Bounding an observable with 2-RDM conditions: two C–C σ bonds and one C–H σ bond of the anion C[CH-]C with the three bonds at C2 each 8° out of plane

The anion C₃H₇⁻ (SMILES C[CH-]C, with its heavy atoms numbered from the left), with the three bonds at C2 each 8° out of plane. Bond lengths in Å: C1–C2, C2–C3 1.53; C2–H7 1.14. We keep 6 electrons in 6 atom-centred combinations of RHF/def2-SVP orbitals, and freeze the other 20. They are 1 = sp(C1→C2), 2 = sp(C2→C1), 3 = sp(C2→C3), 4 = sp(C3→C2), 5 = sp(C2→H7), 6 = s(H7).

H = Σ h_pq E_pq + ½ Σ (pq|rs)(E_pq E_rs − δ_qr E_ps), where E_pq = a_p†a_q + b_p†b_q, and a and b annihilate up and down electrons. Our bounds are for this finite model, defined by these rounded integrals, with h_pq = h_qp, (pq|rs) = (qp|rs) = (rs|pq) and all others zero. Repulsion integrals under 10 were replaced by their mean field. All energies are in millihartree.
h11 = −1908, h22 = −2431, h33 = −2431, h44 = −1908, h55 = −2439, h66 = −1792, h12 = −446, h13 = −60, h14 = −52, h15 = −57, h16 = −51, h23 = −63, h24 = −60, h25 = −68, h26 = −64, h34 = −446, h35 = −68, h36 = −64, h45 = −57, h46 = −51, h56 = −368
(11|11) = 779, (11|22) = 496, (11|33) = 360, (11|44) = 247, (11|55) = 363, (11|66) = 247, (22|22) = 811, (22|33) = 634, (22|44) = 360, (22|55) = 638, (22|66) = 358, (33|33) = 811, (33|44) = 496, (33|55) = 638, (33|66) = 358, (44|44) = 779, (44|55) = 363, (44|66) = 247, (55|55) = 806, (55|66) = 482, (66|66) = 761
(12|12) = 15, (23|23) = 58, (25|25) = 61, (34|34) = 15, (35|35) = 61, (56|56) = 14
(11|12) = 13, (11|13) = −25, (11|15) = −26, (11|23) = 15, (11|24) = 15, (11|25) = 15, (11|26) = 16, (11|35) = −33, (11|36) = 10, (22|12) = 16, (22|23) = 18, (22|24) = 23, (22|25) = 18, (22|26) = 26, (22|34) = −12, (22|35) = −45, (22|36) = 24, (22|45) = 19, (22|56) = −27, (33|12) = −12, (33|13) = 23, (33|15) = 19, (33|23) = 18, (33|25) = −45, (33|26) = 24, (33|34) = 16, (33|35) = 18, (33|36) = 26, (33|56) = −27, (44|13) = 15, (44|23) = 15, (44|24) = −25, (44|25) = −33, (44|26) = 10, (44|34) = 13, (44|35) = 15, (44|36) = 16, (44|45) = −26, (55|12) = −11, (55|13) = 20, (55|15) = 23, (55|23) = −44, (55|24) = 20, (55|25) = 22, (55|34) = −11, (55|35) = 22, (55|45) = 23, (66|15) = 15, (66|23) = −32, (66|25) = 18, (66|26) = −23, (66|35) = 18, (66|36) = −23, (66|45) = 15, (66|56) = 14
(23|25) = −21, (23|26) = 10, (23|35) = −21, (23|36) = 10, (25|35) = −17

We want two-sided bounds on A = s1, the probability that sp(C1→C2) is singly occupied, in the lowest singlet. Which conditions matter for it? The variational 2-RDM (two-electron reduced density matrix) lower bound, or bootstrap, is a semidefinite program. Its unknowns are the one- and two-body moments (expectation values), and it minimizes ⟨H⟩ under conditions that the true state meets. The moments that it finds, the minimizer, need not be those of any state. They can be taken real, and averaged over spin rotations. We start with the sum rules ⟨N⟩ = 6, ⟨E_pq N⟩ = 6⟨E_pq⟩ and ⟨S²⟩ = 0, and with ⟨O†O⟩ ≥ 0 for every O that removes two electrons (the P condition), adds two (Q) or moves one (G). To bound A, we minimize ⟨A⟩ or ⟨−A⟩ instead, with the ceiling ⟨H⟩ ≤ −8925.97, which is just above the energy of the trial state. At each step we try further conditions, going on to larger ones, up to a limit, if none gains much. We shortlist them by their results, and from that list keep the cheapest that narrows the range at least two thirds as much as the best. Tables also give the gain in the energy bound.

For orbital 1, say, α1 = a1†a1, β1 = b1†b1, α1′ = 1 − α1, n1 = E11, m1 = 2 − n1, q1 = n1 − 1, S1 is its spin, and s1 projects on single occupation. A configuration lists the number of electrons in each orbital. We compare with a trial state, here the lowest singlet eigenvector, at −8925.980. Its main configurations, with their weights rounded down, are 111111 19.4%, 201111 8.9%, 110211 8.9%, 111102 7.2%, 111120 6.2%, 112011 5.4%. Numbers are computed in floating point unless they are called proved. Proved bounds are rounded outwards. Unproved energies and gains can be off by 1 in their last digit, as we round them so that they add up. Working uses the printed numbers, an expectation value given without working uses the unrounded moments, and a 0 may be a small number rounded.

The trial state has ⟨A⟩ = 0.5745. Adding λA to H, made Hermitian, would change its energy by λ⟨A⟩ − ½χλ² to second order, with χ = 0.277 per hartree. So actual states with a small extra energy g can shift ⟨A⟩ by about √(2χg). P, Q and G bound the energy by −8930.121, which is g = 4.151 below the ceiling, and that suggests a range of ±0.0480. Diagonalizing H + λA for all λ shows that actual singlet states within that g shift it by −0.0483 and +0.0475 at most.

Step 1. The range is 0.5337 to 0.6258, a width of 0.0921. We always look at the end that is further from the trial state's value. Here that is the upper end, the minimizer of ⟨−A⟩. We show a few of the moments, rounded, in units of 10⁻⁴. We mostly pick ones that differ a lot from the trial state's, or that A or a test below depends on.
moment | meaning | trial state | minimizer
q1 | excess electrons in sp(C1→C2) | 949 | 760
q2 | excess electrons in sp(C2→C1) | −950 | −760
s1 | sp(C1→C2) singly occupied | 5745 | 6258
S1·S2 | spin correlation of sp(C1→C2) and sp(C2→C1) | −4295 | −4683
S5·S6 | spin correlation of sp(C2→H7) and s(H7) | −4409 | −4456
E52 | an electron from sp(C2→C1) to sp(C2→H7) | 162 | 171
E53 | an electron from sp(C2→C3) to sp(C2→H7) | 162 | 184
Against the trial state, the minimizer changes the terms of H that move no electrons by −15.73. Among the others, it saves most on moving an electron from sp(C2→C1) to sp(C2→H7) (−0.87), then an electron from sp(C2→C3) to sp(C2→H7) (−0.82), then an electron from sp(C2→C1) to sp(C2→C3) (−0.76).

In the first two steps we search separately for broken equations ⟨[H, E_pq]⟩ = 0, and may reserve a numbered test for one of them, even if other kinds of test promise more. To find the other numbered tests, we scan thousands of simple inequalities at the minimizer, and pick a few that it breaks, favouring short ones with a large estimated gain. For contrast, we sometimes add one that it meets.

(1) An eigenstate's energy doesn't change to first order when sp(C2→C1) is rotated into sp(C1→C2), so ⟨[H, E12]⟩ = 0. We write out the commutator's largest terms, with the moments as plain numbers, and add the others last.
⟨[H, E12]⟩ = ⟨−285 E21n2 − 253 E21m1 + 454.5 q1 − 454.5 q2 − 61 E51E25 + 27 E21E65 − 58 E31E23 + …⟩ = −285(0.4307) − 253(0.4305) + 454.5(0.076) − 454.5(−0.076) − 61(−0.4737) + 27(0.9776) − 58(−0.4362) + 64.18 ≈ −17.81, which is impossible.

Erdahl's T2 condition is ⟨O†O + OO†⟩ ≥ 0 for any sum O of products of a creator followed by two annihilators. The three-body terms cancel.
(2) This tests the amplitude for moving two electrons from sp(C1→C2) and sp(C2→C1) to sp(C3→C2) and s(H7) with the T2 operators u = b5†a5a6, v = b4†a1a2 and w = b2†a2a6, writing (u,v) for ⟨u†v + vu†⟩.
(u,u) = ⟨α5β5′α6 + α5′β5α6′⟩ = ⟨β5 − α5β5 + α5α6 − β5α6⟩ = 4903 − 1931 + 4 − 2975 = 1
(v,v) = ⟨α1α2β4′ + α1′α2′β4⟩ = ⟨β4 + α1α2 − α1β4 − α2β4⟩ = 5481 + 4 − 2870 − 2613 = 2
(w,w) = ⟨α2β2′α6 + α2′β2α6′⟩ = ⟨β2 − α2β2 + α2α6 − β2α6⟩ = 4620 − 1497 + 2344 − 2455 = 3012
(u,v) = 0
(u,w) = ⟨−a2†b5†b2a5⟩ = 110
(v,w) = ⟨a6†b4†b2a1⟩ = 72
For O = 20u + 10v − w, (O,O) = 400(1) + 100(2) + 3012 + 400(0) − 40(110) − 20(72) = −2228, which is impossible. The trial state gives 3230.

T1 is like T2, but for products of three annihilators. Braces limit O to some orbitals. Three sets in braces give the orbitals for each of O's three factors. Doublet or quartet limits O to that spin. We can ask that a few orbitals have a positive reduced density matrix, with only the electron numbers and spins that the other orbitals can complete. Its higher moments are new unknowns, shared with any other condition on those orbitals. A triangle inequality says that the probabilities of an occupation pattern on three spin orbitals and of its opposite have a nonnegative sum. The Brillouin conditions are ⟨[H, E_pq]⟩ = 0, which holds in any eigenstate.
A condition's cost is its number of Lagrange multipliers: one for an equation or inequality, and r(r + 1)/2 for each spin block with r rows, which makes 2034 for P, Q and G.
To search for good orbitals for a type of condition, we estimate the gains of many choices for the end that we look at, solve with up to three of the most promising, and list the best for that end. Other candidates may just take the orbitals of a numbered test. In all we solve with 16 conditions, and list 9.
condition | cost | energy gain | least ⟨A⟩ | greatest ⟨A⟩ | width
(1) alone | 1 | 0.000 | 0.5347 | 0.6250 | 0.0903
(2) alone | 1 | 0.029 | 0.5337 | 0.6253 | 0.0916
(2) with any coefficients | 6 | 0.043 | 0.5338 | 0.6252 | 0.0914
density matrix of {1,2} | 15 | 0.000 | 0.5337 | 0.6258 | 0.0921
Brillouin conditions | 15 | 0.000 | 0.5351 | 0.6247 | 0.0896
quartet T2 on {1,2,5} | 45 | 0.025 | 0.5337 | 0.6253 | 0.0916
quartet T2 on {1,2,5}†{2,6}{5,6} | 45 | 0.093 | 0.5339 | 0.6247 | 0.0908
T1 on {1,3}{2,3}{1,4,5} | 218 | 1.082 | 0.5375 | 0.6182 | 0.0807
all triangle inequalities | 440 | 0.000 | 0.5337 | 0.6258 | 0.0921
The Brillouin conditions close 0% of the energy gap, and 3% of the range. We keep T1 on {1,3}{2,3}{1,4,5}.

Step 2. We look at the upper end, the minimizer of ⟨−A⟩.
moment | meaning | trial state | minimizer
s1 | sp(C1→C2) singly occupied | 5745 | 6182
S1·S2 | spin correlation of sp(C1→C2) and sp(C2→C1) | −4295 | −4620
S5·S6 | spin correlation of sp(C2→H7) and s(H7) | −4409 | −4451
E52 | an electron from sp(C2→C1) to sp(C2→H7) | 162 | 178
E51E45 | electrons from sp(C1→C2) to sp(C2→H7) and from sp(C2→H7) to sp(C3→C2) | 25 | −37

(3) This tests the amplitude for moving two electrons from sp(C1→C2) and sp(C2→C1) to sp(C2→H7) and s(H7) with the T2 operators u = b1†a5a6, v = b4†a5a6 and w = b5†a2a5.
(u,u) = ⟨β1′α5α6 + β1α5′α6′⟩ = ⟨β1 − β1α5 − β1α6 + α5α6⟩ = 4
(v,v) = ⟨β4′α5α6 + β4α5′α6′⟩ = ⟨β4 − β4α5 − β4α6 + α5α6⟩ = 4
(w,w) = ⟨α2α5β5′ + α2′α5′β5⟩ = ⟨β5 + α2α5 − α2β5 − α5β5⟩ = 3053
(u,v) = ⟨b4†b1 − b4†b1α5 − b4†b1α6⟩ = 4
(u,w) = ⟨a6†b5†b1a2⟩ = 81
(v,w) = ⟨a6†b5†b4a2⟩ = −48
For O = 20u − 16v − w, (O,O) = 400(4) + 256(4) + 3053 − 640(4) − 40(81) + 32(−48) = −1659, which is impossible. The trial state gives 3718.

(4) The spin of s(H7) can couple to sp(C2→H7) only while that holds one electron, and S5·S6 is −¾ in a singlet and ¼ in a triplet. So S5·S6 ≥ −¾ s5.
⟨¾ s5 + S5·S6⟩ = ¾(5938) + (−4451) = 2.5, so it holds. The trial state gives 9.8.

(5) This tests the amplitude for moving an electron from sp(C1→C2) to s(H7) with the T1 operators u = a2a5a6, v = a1a2a5 and w = a1a2a3.
(u,u) = ⟨α2α5α6 + α2′α5′α6′⟩ = ⟨1 − α2 − α5 − α6 + α2α5 + α2α6 + α5α6⟩ = 1
(v,v) = ⟨α1α2α5 + α1′α2′α5′⟩ = ⟨1 − α1 − α2 − α5 + α1α2 + α1α5 + α2α5⟩ = 3
(w,w) = ⟨α1α2α3 + α1′α2′α3′⟩ = ⟨1 − α1 − α2 − α3 + α1α2 + α1α3 + α2α3⟩ = 4
(u,v) = ⟨−a6†a1 + a6†a1α2 + a6†a1α5⟩ = −5
(u,w) = ⟨−a5†a6†a3a1⟩ = 4
(v,w) = ⟨−a5†a3 + a5†a3α1 + a5†a3α2⟩ = 0
For O = 4u + 3v − 2w, (O,O) = 16(1) + 9(3) + 4(4) + 24(−5) − 16(4) − 12(0) = −125, which is impossible. The trial state gives 80.

T2′ extends T2 by letting each of its two squares add its own single annihilators, on any of the same orbitals, to O.
We solve with 26 conditions, and list 10. From a long list like this one we also drop some at random, but never the best of all for that end.
condition | cost | energy gain | least ⟨A⟩ | greatest ⟨A⟩ | width
(5) alone | 1 | 0.025 | 0.5375 | 0.6180 | 0.0805
(4) alone | 1 | 0.000 | 0.5375 | 0.6182 | 0.0807
(3) with any coefficients | 6 | 0.008 | 0.5375 | 0.6181 | 0.0806
(5) with any coefficients | 6 | 0.028 | 0.5375 | 0.6180 | 0.0805
Brillouin conditions | 15 | 0.005 | 0.5384 | 0.6172 | 0.0788
T1 on {1,2,5,6} | 220 | 0.264 | 0.5385 | 0.6157 | 0.0772
T1 on {2,5}{2,6}{1,3,5,6} | 281 | 0.609 | 0.5404 | 0.6130 | 0.0726
density matrices of {2,5,6}, {3,4,5} and {4,5,6} | 315 | 0.228 | 0.5389 | 0.6166 | 0.0777
T2′ on {2,3,4,5}†{6}{2,3,5,6} | 819 | 0.348 | 0.5393 | 0.6155 | 0.0762
T1 on {2,3,4,5,6} | 875 | 1.053 | 0.5438 | 0.6098 | 0.0660
We keep T1 on {2,3,4,5,6}.

Step 3. We look at the upper end, the minimizer of ⟨−A⟩.
moment | meaning | trial state | minimizer
s1 | sp(C1→C2) singly occupied | 5745 | 6098
S1·S2 | spin correlation of sp(C1→C2) and sp(C2→C1) | −4295 | −4558
E53 | an electron from sp(C2→C3) to sp(C2→H7) | 162 | 171
E21² | a pair from sp(C1→C2) to sp(C2→C1) | 4119 | 3796
E62E36 | electrons from sp(C2→C1) to s(H7) and from s(H7) to sp(C2→C3) | −146 | −207

(6) This tests the amplitude for moving an electron from sp(C1→C2) to s(H7) with the T1 operators u = a1a2a5, v = a2a5a6 and w = a3a5a6.
(u,u) = ⟨α1α2α5 + α1′α2′α5′⟩ = ⟨1 − α1 − α2 − α5 + α1α2 + α1α5 + α2α5⟩ = 3
(v,v) = ⟨α2α5α6 + α2′α5′α6′⟩ = ⟨1 − α2 − α5 − α6 + α2α5 + α2α6 + α5α6⟩ = 4
(w,w) = ⟨α3α5α6 + α3′α5′α6′⟩ = ⟨1 − α3 − α5 − α6 + α3α5 + α3α6 + α5α6⟩ = 2
(u,v) = ⟨−a6†a1 + a6†a1α2 + a6†a1α5⟩ = −5
(u,w) = ⟨−a3†a6†a2a1⟩ = 4
(v,w) = ⟨−a3†a2 + a3†a2α5 + a3†a2α6⟩ = 2
For O = u + v − w, (O,O) = 3 + 4 + 2 + 2(−5) − 2(4) − 2(2) = −13, which is impossible. The trial state gives 7.3.

We solve with 19 conditions, and list 10.
condition | cost | energy gain | least ⟨A⟩ | greatest ⟨A⟩ | width
(6) with any coefficients | 6 | 0.022 | 0.5439 | 0.6096 | 0.0657
Brillouin conditions | 15 | 0.005 | 0.5446 | 0.6091 | 0.0645
T2 on {1,2} | 39 | 0.000 | 0.5438 | 0.6098 | 0.0660
density matrix of {1,2,6} | 105 | 0.020 | 0.5440 | 0.6095 | 0.0655
quartet T1 | 210 | 0.208 | 0.5453 | 0.6080 | 0.0627
all triangle inequalities | 440 | 0.000 | 0.5438 | 0.6098 | 0.0660
T1 on {1,2,3}{2,3,6}{2,5,6} | 520 | 0.343 | 0.5459 | 0.6060 | 0.0601
density matrix of {1,2,3,5} | 860 | 0.930 | 0.5510 | 0.6000 | 0.0490
T1 on {1,2,3,5,6} | 875 | 0.529 | 0.5475 | 0.6042 | 0.0567
quartet T2 on {1,2,3,4,5}†{1,2,5,6}{2,3,5,6} | 1275 | 0.607 | 0.5476 | 0.6033 | 0.0557
We keep the density matrix of {1,2,3,5}.

Step 4. We look at the upper end, the minimizer of ⟨−A⟩. The unit is now 10⁻⁵.
moment | meaning | trial state | minimizer
s1 | sp(C1→C2) singly occupied | 57453 | 59997
S1·S2 | spin correlation of sp(C1→C2) and sp(C2→C1) | −42947 | −44810
S2·S6 | spin correlation of sp(C2→C1) and s(H7) | −1026 | −1126
E53 | an electron from sp(C2→C3) to sp(C2→H7) | 1624 | 1704
E21² | a pair from sp(C1→C2) to sp(C2→C1) | 41195 | 38798

(7) This tests the amplitude for moving an electron from sp(C1→C2) to sp(C2→H7) with the T1 operators u = a2a5a6, v = a1a2a6 and w = a2a3a4.
(u,u) = ⟨α2α5α6 + α2′α5′α6′⟩ = ⟨1 − α2 − α5 − α6 + α2α5 + α2α6 + α5α6⟩ = 16
(v,v) = ⟨α1α2α6 + α1′α2′α6′⟩ = ⟨1 − α1 − α2 − α6 + α1α2 + α1α6 + α2α6⟩ = 42
(w,w) = ⟨α2α3α4 + α2′α3′α4′⟩ = ⟨1 − α2 − α3 − α4 + α2α3 + α2α4 + α3α4⟩ = 36
(u,v) = ⟨a5†a1 − a5†a1α2 − a5†a1α6⟩ = 49
(u,w) = ⟨a5†a6†a4a3⟩ = −22
(v,w) = ⟨−a1†a6†a4a3⟩ = 3
For O = 2u − v + w, (O,O) = 4(16) + 42 + 36 − 4(49) + 4(−22) − 2(3) = −148, which is impossible. The trial state gives 101.

Three-positivity is ⟨O†O⟩ ≥ 0 for every O with terms of degree one and three, with the three-body moments as new unknowns.
We solve with 22 conditions, and list 10.
condition | cost | energy gain | least ⟨A⟩ | greatest ⟨A⟩ | width
(7) with any coefficients | 6 | 0.012 | 0.5510 | 0.5997 | 0.0487
Brillouin conditions | 15 | 0.002 | 0.5515 | 0.5994 | 0.0479
density matrix of {1,2,4} | 105 | 0.000 | 0.5510 | 0.6000 | 0.0490
quartet T2 on {1,2,5,6} | 300 | 0.015 | 0.5511 | 0.5997 | 0.0486
all triangle inequalities | 440 | 0.000 | 0.5510 | 0.6000 | 0.0490
T2 on {1,2,3,5,6}†{4}{1,3,4,5} | 750 | 0.017 | 0.5511 | 0.5997 | 0.0486
T1 on {1,2,3,5,6} | 875 | 0.102 | 0.5519 | 0.5985 | 0.0466
three-positivity on {1,2,4} | 1094 | 0.000 | 0.5510 | 0.6000 | 0.0490
density matrices of {1,2,5,6} and {2,3,5,6} | 1720 | 0.495 | 0.5570 | 0.5931 | 0.0361
quartet T2 on {1,2,3,4,5,6}†{2,4,5,6}{3,4,5,6} | 1830 | 0.231 | 0.5535 | 0.5970 | 0.0435
We keep the density matrices of {1,2,5,6} and {2,3,5,6}.

For comparison, we add whole conditions to P, Q and G in place of ours.
condition | cost | energy gap | width | width with the Brillouin conditions too
all of T1 | 2695 | 0.651 | 0.0381 | 0.0373
all of T2′ | 30201 | 0.045 | 0.0111 | 0.0108

For the conditions that we kept, the Lagrange multipliers write A and −A as constants plus terms with nonnegative expectation values (sum-of-squares certificates, too long to print). Rounding them and the trial state, checking in exact arithmetic and rounding the result outwards proves 0.5569 ≤ ⟨A⟩ ≤ 0.5931.